Effective mass along ∇x from the ground state's density, in a rectangular lattice with plane group p2gg

In the infinite continuum, H = −∇² + (∇²√ρ)/√ρ has ground state √ρ, where

ρ = 1 − 0.5 C₁ − 0.7 C₂
C₁ = sin 2x sin y
C₂ = sin x sin 2y

The coordinates are the phases of the reciprocal basis vectors, in which ∇² = ∂x² + 1.5∂y². For small k along ∇x the lowest band is φ|k|². Bound φ = m/m*, which is also a mean-field condensate's superfluid fraction at this density.

Bounds are rounded outwards (lower ones down, upper ones up). Percentages come from the printed numbers.

For periodic u, the state √ρ exp(iκ(x + u)) has energy κ²J, where J = ⟨ρ|∇(x + u)|²⟩ is a mean over the cell. The best u is exact to order κ², so φ = min J. Subdividing the cell proves 0.06 ≤ ρ ≤ 1.94, so φ ≥ 0.06. By Cauchy–Schwarz, any conserved current also gives a lower bound. A uniform one gives φ ≥ 1/⟨1/ρ⟩ ≥ 0.68, and straight streamlines (Leggett) the mean of each line's harmonic mean, φ ≥ 0.72. At fixed x, ρ averages to 1, so no u(x) improves on φ ≤ 1.

Any u has a residual r = ∇·ρ∇(x + u), and correcting it would lower J by exactly ⟨r (−∇·ρ∇)⁻¹ r⟩. Replacing ρ there by its extremes puts the minimum between J − R/0.06 and J − R/1.94, where R = ⟨r (−∇²)⁻¹ r⟩. These ten waves are needed, with −∇²f = tf:

wave | t | mean square
f₁ = cos 2x sin y | 5.5 | 1/4
f₂ = cos x sin 2y | 7 | 1/4
f₃ = sin x cos y | 2.5 | 1/4
f₄ = sin 2x | 4 | 1/2
f₅ = sin 3x cos y | 10.5 | 1/4
f₆ = sin x cos 3y | 14.5 | 1/4
f₇ = sin 4x | 16 | 1/2
f₈ = sin 4x cos 2y | 22 | 1/4
f₉ = sin 3x cos 3y | 22.5 | 1/4
f₁₀ = sin 2x cos 4y | 28 | 1/4

∇x·∇C₁ = 2 f₁ and ∇x·∇C₂ = f₂. So u = 0 has r = −f₁ − 0.7 f₂ and R = 1²×(1/4)/5.5 + 0.7²×(1/4)/7 ≈ 0.06295, giving −0.050 ≤ φ ≤ 0.968, which gains nothing from below. Next vary u in f₁ and f₂.

−∇·(C₁∇f₁) = 2 f₇ − (11/4) f₈
−∇·(C₂∇f₁) = −(1/8) f₃ + (9/8) f₅ + (13/8) f₆ − (21/8) f₉
−∇·(C₁∇f₂) = (1/2) f₃ + (3/2) f₅ − 2 f₆ − 3 f₉
−∇·(C₂∇f₂) = (1/2) f₄ − (7/2) f₁₀

With coefficients c₁ and c₂, J = 1 + 0.5 c₁ + 0.35 c₂ + 1.375 c₁² + 1.75 c₂². Near its minimum, u = −0.18 f₁ − 0.1 f₂ has J ≈ 0.937 and
r = −0.01 f₁ − 0.00925 f₃ − 0.035 f₄ − 0.21675 f₅ − 0.10475 f₆ − 0.18 f₇ + 0.2475 f₈ + 0.48075 f₉ + 0.245 f₁₀.
Then R ≈ 0.00629 (its largest parts being 41% from f₉, 18% from f₅ and 16% from f₇), so 0.83 ≤ φ ≤ 0.94. The best u has the symmetry of ∇x·∇ρ, and all such waves up to a cutoff give:

symmetrized waves in u | J ≤ | φ ≥ | φ ≤ | width/(1 − φ) | time
5 with t ≤ 7 | 0.94 | 0.83 | 0.94 | 151% | 1 ms
11 with t ≤ 16 | 0.935 | 0.860 | 0.933 | 100% | 0.9 ms
26 with t ≤ 38.5 | 0.929 | 0.915 | 0.929 | 19% | 0.9 ms
58 with t ≤ 89.5 | 0.9277 | 0.9257 | 0.9276 | 2.6% | 1 ms
128 with t ≤ 197.5 | 0.92739 | 0.92721 | 0.92738 | 0.23% | 2 ms
282 with t ≤ 438 | 0.9273591 | 0.9273508 | 0.9273589 | 0.011% | 5 ms
446 with t ≤ 694.5 | 0.92735794 | 0.92735699 | 0.92735791 | 0.0013% | 10 ms

So 1.0783323 ≤ m*/m ≤ 1.0783334. Second order in ρ − 1 gives 1 − 0.06295, which is provably too high, by about 13% of 1 − φ. Along ∇y, φ lies in [0.8525, 0.8526], so that direction is heavier.

Changing the modulation gives:

ρ | second order | certified φ
1 − 0.25 C₁ − 0.35 C₂ | 0.9843 | [0.9838, 0.9839]
1 − 0.7 C₂ | 0.9825 | [0.9816, 0.9817]
1 − 0.5 C₁ | 0.9545 | [0.9526, 0.9527]